Two electrons in an elliptic quantum dot

Two electrons in a trap with frequencies 1 and 1.2 have the relative Hamiltonian H = p² + ¼[x² + 1.44y²] + λ/r on ℝ², in oscillator units, with λ = 4. E₁ ≤ E₂ ≤ … are its singlet levels that are odd in x and odd in y.

Bounds, including ρ, are rounded outwards (lower ones down, upper ones up). Gaps come from the printed numbers.

At λ = 0, the levels (i + ½) + 1.2(j + ½), with i odd and j odd, begin with 3.3 at (1, 1), 5.3 at (3, 1), 5.7 at (1, 3), 7.3 at (5, 1) and 7.7 at (3, 3). The tangent 4/r ≥ 6/2.64 − 2r²/2.64³ takes 0.4348 off each squared trap frequency, leaving modes 0.7518 and 1.0026. So E₁ ≥ 4.904 from 2.2727 + 1.5 × 0.7518 + 1.5 × 1.0026 and E₂ ≥ 6.407 from 2.2727 + 3.5 × 0.7518 + 1.5 × 1.0026.

Trial functions are rᵏ sin lθ exp(−0.275r²), with θ the angle from the x axis and |l| ≤ k ≤ D. H sends rᵏ to (l² − k²)rᵏ⁻² + λrᵏ⁻¹ + (1.1k + 1.1)rᵏ + (0.0575 − 0.11 cos²θ)rᵏ⁺², and between l = 2, 4 and 6, cos²θ has diagonal 1/2, 1/2, 1/2 and couplings 1/4 and 1/4.

Levels rise with λ, and if Eₙ₊₁ ≥ ρ, a state with mean η < ρ and variance σ² proves Eₙ ≥ η − σ²/(ρ − η). So start from E₅ ≥ 7.7, and raise λ while the Ritz value of E₄ (D = 28) stays under that.
λ | Ritz values just below η | η − σ²/(ρ − η) | from here on
1 | 3.78, 5.69, 6.11 | 7.6471 − (3.7×10⁻²⁵)/(7.7 − 7.6471) | E₄ ≥ 7.647

At λ = 4, take ρ = 7.647. On the lowest three Ritz vectors, each negative eigenvalue μ of H − ρ against (H − ρ)² gives one of Lehmann's lower bounds ρ + 1/μ, from E₃ down. E₁'s gap is relative to its Coulomb shift 1.81.
D | functions | E₃ | E₂ | E₁ | σ² for E₁ | gap | time
4 | 4 | [6.85, 7.34] | [6.40, 6.91] | [5.1069, 5.1111] | 0.0085 | 0.23% | 8 ms
6 | 9 | [7.2863, 7.2952] | [6.774, 6.789] | [5.108793, 5.108831] | 9.4×10⁻⁵ | 0.0021% | 10 ms
8 | 16 | [7.294455, 7.294552] | [6.78521, 6.78544] | [5.10881427, 5.10881454] | 6.6×10⁻⁷ | 1.5×10⁻⁵% | 10 ms
12 | 36 | [7.294546232, 7.294546238] | [6.785406978, 6.785406995] | [5.108814452, 5.108814453] | 1.7×10⁻¹¹ | 5.5×10⁻⁸% | 20 ms
For E₁ alone, ρ = 6.407 would have served too. E₁'s trial state has weights 0.9848, 0.0151, 0.0001 in l = 2, 4, 6, and under 0.0001 in each other l.